Casimir bounds for spins 1 on a butterfly with four outer sites

All 8 sites have spin s = 1. H = Σ J Sᵢ·Sⱼ over 13 bonds:
J = 1 on 1–3, 1–4, 2–3, 2–4, 3–5, 3–7, 4–6, 4–8
J = −1 on 1–2, 1–5, 1–6, 2–7, 2–8
Bound E₀, the lowest of its 6561 energies, by splitting H into solvable pieces.

Bounds are rounded outwards (lower ones down, upper ones up). Gaps, the slack and its shares come from the printed numbers.

If H is a sum of pieces, E₀ is at least the sum of their lowest eigenvalues. S(A) sums the spins on the sites A, so S(A)² = Σ s(s+1) + 2Σ Sᵢ·Sⱼ. Two such spins of sizes a and b, coupled to c (written a ⊗ b → c), have S(A)·S(B) = [c(c+1) − a(a+1) − b(b+1)]/2. Images are under the 4 symmetries generated by (3 4)(5 6)(7 8) and (1 2)(5 7)(6 8).

Minimizing each bond, E₀ ≥ −5×1×1 − 8×1×(1 + 1) = −21. That would need S₃·S(1,2,5,7) = −4×2 = −8, below its minimum −5.

A star is a site with some of its neighbours. A linear program shares the couplings among stars:
  S₃·S(1,2,5,7) ≥ −1×(4 + 1) = −5; likewise S₄·S(1,2,6,8)
  −S₁·S₂ ≥ −1×1 = −1
  −S₁·S₅ ≥ −1×1 = −1; likewise S₁·S₆, S₂·S₇ and S₂·S₈
So E₀ ≥ −2×5 − 1 − 4×1 = −15. Triangles such as S(1,2,3)² gain nothing. Bicliques such as S(1,2)·S(3,4) gain nothing.

Any state's mean energy bounds E₀ from above. A collinear state with 3, 4 down satisfies every bond and gives −13×1 = −13. In a coupled state Sᵢ acts as gᵢS(A) (projection theorem), with g = 1 at first. Joining A to B adds the energy K times the product S(A)·S(B), where K = Σ J gᵢgⱼ over the bonds between them:
  Align S(1,2,6,8) to 4: g = 1/4, inner bonds −3×1×1 = −3.
  Align S(5,7) to 2: g = 1/2.
  S(1,2,6,8) with S₄, 4 ⊗ 1 → 3: product (12 − 20 − 2)/2 = −5, K = 4×1×(1/4) = 1, energy −5; g scales by (20 − 5)/12 = 5/4 and −1/4.
  S(1,2,4,6,8) with S(5,7), 3 ⊗ 2 → 5: product (30 − 12 − 6)/2 = 6, K = −2×1×(5/16)×(1/2) = −0.3125, energy −1.875; g scales by (12 + 6)/30 = 3/5 and 2/5.
  S(1,2,4…8) with S₃, 5 ⊗ 1 → 4: product (20 − 30 − 2)/2 = −6, K = 2×1×(3/16) + 2×1×(1/5) = 0.775, energy −4.65.
So E₀ ≤ −3 − 5 − 1.875 − 4.65 = −14.525, with S = 4.

method | certified E₀ | relative gap to −14.783
13 bonds | ≥ −21.000 | 42%
+ 78 stars | ≥ −15.000 | 1.5%
+ 6 triangles | ≥ −15.000 | 1.5%
+ 5 bicliques | ≥ −15.000 | 1.5%
+ mixtures of S(A)², S(B)², S(A)·S(B) (<0.1 s) | ≥ −15.000 | 1.5%
SDP, ⟨O†O⟩ ≥ 0 for O linear in the spins (10 moments, <0.1 s) | ≥ −26.001 | 76%
SDP, O quadratic (128 moments, <0.1 s) | ≥ −14.804 | 0.14%
collinear | ≤ −13.000 | 12%
coupled | ≤ −14.525 | 1.7%
diagonalization (blocks ≤ 280, <0.1 s) | −14.784 to −14.783 | 0

Uncertified ⟨Sᵢ·Sⱼ⟩, averaged over images, in the ground state (coupled state in brackets): 1.000 (1.000) on 1–2, −1.188 (−1.188) on 1–3, 0.978 (0.969) on 1–5, −1.280 (−1.225) on 3–5. The last split's slack, −14.783 + 15 = 0.217, divides among its pieces by how far their means in that state (from unrounded correlations) exceed their minima:
piece | mean | minimum | share with images
S₃·S(1,2,5,7) | −4.9356 | −5 | 59%
−S₁·S₅ | −0.978 | −1 | 41%
−S₁·S₂ | −0.999997 | −1 | <0.5%

Diagonalization finds S = 4 for the ground state. It puts other total spins, led by 3, above −13.207, so at least 1.576 higher.